A particle in a wavy disc with the harmonics 2, 3 and 6

A hard wall follows (ρ cos t, ρ sin t), with ρ = 1 − 0.15 cos 2t + 0.1 cos 3t − 0.02 cos 6t. Bound the lowest eigenvalue λ of the continuum −∇² inside.

Bounds, including those on the sums u and v, are rounded outwards (lower ones down, upper ones up). Percentages come from the printed bounds.

The area is 1.01645π, so Faber–Krahn gives λ ≥ 5.689. In polar coordinates, these two sums solve −∇²ψ = k²ψ exactly, for k = 2.42 and 2.54:

u = J₀(2.42r) + 0.03 J₁(2.42r) cos θ − 0.44 J₂(2.42r) cos 2θ + 0.67 J₃(2.42r) cos 3θ − 0.36 J₄(2.42r) cos 4θ + 1.4 J₅(2.42r) cos 5θ − 9.3 J₆(2.42r) cos 6θ
v = J₀(2.54r) + 0.13 J₁(2.54r) cos θ − 0.45 J₂(2.54r) cos 2θ + 0.65 J₃(2.54r) cos 3θ − 0.38 J₄(2.54r) cos 4θ + 1.2 J₅(2.54r) cos 5θ − 6.8 J₆(2.54r) cos 6θ

Along the part of the wall that symmetry doesn't repeat, with each term rounded to three decimals and left out if that gives zero:

t | r | u on the wall | v on the wall
0° | 0.930 | 0.082 + 0.016 − 0.178 + 0.115 − 0.019 + 0.017 − 0.022 = 0.011 | 0.022 + 0.069 − 0.191 + 0.124 − 0.023 + 0.018 − 0.021 = −0.002
15° | 0.941 | 0.068 + 0.016 − 0.156 + 0.083 − 0.010 + 0.005 = 0.006 | 0.008 + 0.066 − 0.167 + 0.090 − 0.012 + 0.005 = −0.010
30° | 0.945 | 0.063 + 0.014 − 0.091 + 0.010 − 0.016 + 0.024 = 0.004 | 0.002 + 0.059 − 0.097 + 0.012 − 0.017 + 0.023 = −0.018
45° | 0.929 | 0.083 + 0.012 − 0.081 + 0.019 − 0.012 = 0.021 | 0.023 + 0.049 − 0.088 + 0.023 − 0.013 = −0.006
60° | 0.955 | 0.050 + 0.008 + 0.091 − 0.122 + 0.010 + 0.010 − 0.025 = 0.022 | −0.011 + 0.033 + 0.098 − 0.132 + 0.013 + 0.010 − 0.024 = −0.013
75° | 1.059 | −0.079 + 0.004 + 0.173 − 0.108 − 0.014 + 0.029 = 0.005 | −0.138 + 0.015 + 0.183 − 0.116 − 0.018 + 0.031 = −0.043
90° | 1.170 | −0.198 + 0.211 − 0.040 + 0.078 = 0.051 | −0.250 + 0.219 − 0.049 + 0.074 = −0.006
105° | 1.201 | −0.226 − 0.003 + 0.184 + 0.138 − 0.022 − 0.051 = 0.020 | −0.276 − 0.011 + 0.190 + 0.146 − 0.026 − 0.053 = −0.030
120° | 1.155 | −0.183 − 0.006 + 0.105 + 0.182 + 0.019 − 0.022 − 0.072 = 0.023 | −0.237 − 0.024 + 0.109 + 0.193 + 0.023 − 0.023 − 0.069 = −0.028
135° | 1.071 | −0.093 − 0.010 + 0.111 + 0.030 + 0.023 = 0.061 | −0.151 − 0.040 + 0.118 + 0.037 + 0.024 = −0.012
150° | 0.945 | 0.063 − 0.014 − 0.091 + 0.010 + 0.016 + 0.024 = 0.008 | 0.002 − 0.059 − 0.097 + 0.012 + 0.017 + 0.023 = −0.102
165° | 0.799 | 0.262 − 0.017 − 0.129 − 0.056 − 0.005 − 0.002 = 0.053 | 0.206 − 0.072 − 0.140 − 0.062 − 0.007 − 0.002 = −0.077
180° | 0.730 | 0.359 − 0.017 − 0.131 − 0.063 − 0.008 − 0.006 − 0.005 = 0.129 | 0.308 − 0.076 − 0.144 − 0.069 − 0.010 − 0.006 − 0.005 = −0.002

A fine grid with a bound on the second derivative proves u ≥ 0.0025 and v ≤ −0.0010 on the whole wall. As v(0) = 1, a nodal domain of v lies inside, so λ ≤ 2.54² = 6.4516. If u were negative somewhere inside, that nodal domain would have the level 2.42², and so by Faber–Krahn an area of at least 0.9874π. For r ≤ 0.2, |Jₘ(x)| ≤ (x/2)ᵐ/m! gives u ≥ J₀(0.484) − 0.022 > 0. The remaining area 0.97645π is too small. So u is positive, and by Barta λ ≥ 2.42² = 5.8564. Linear programs for the coefficients, which must leave a margin for the gaps in the grid, give:

highest order | lower | upper | gap/upper | time
0 | 4.0 | 10.9 | 63% | 0.2 s
1 | 4.21 | 8.28 | 49% | 0.5 s
2 | 5.07 | 7.68 | 34% | 0.4 s
4 | 5.63 | 6.69 | 16% | 0.5 s
7 | 5.88 | 6.43 | 8.6% | 0.7 s
11 | 6.05 | 6.25 | 3.2% | 1.1 s
17 | 6.106 | 6.198 | 1.5% | 1.6 s

The best lower bound, 6.106, beats Faber–Krahn by 7.3%.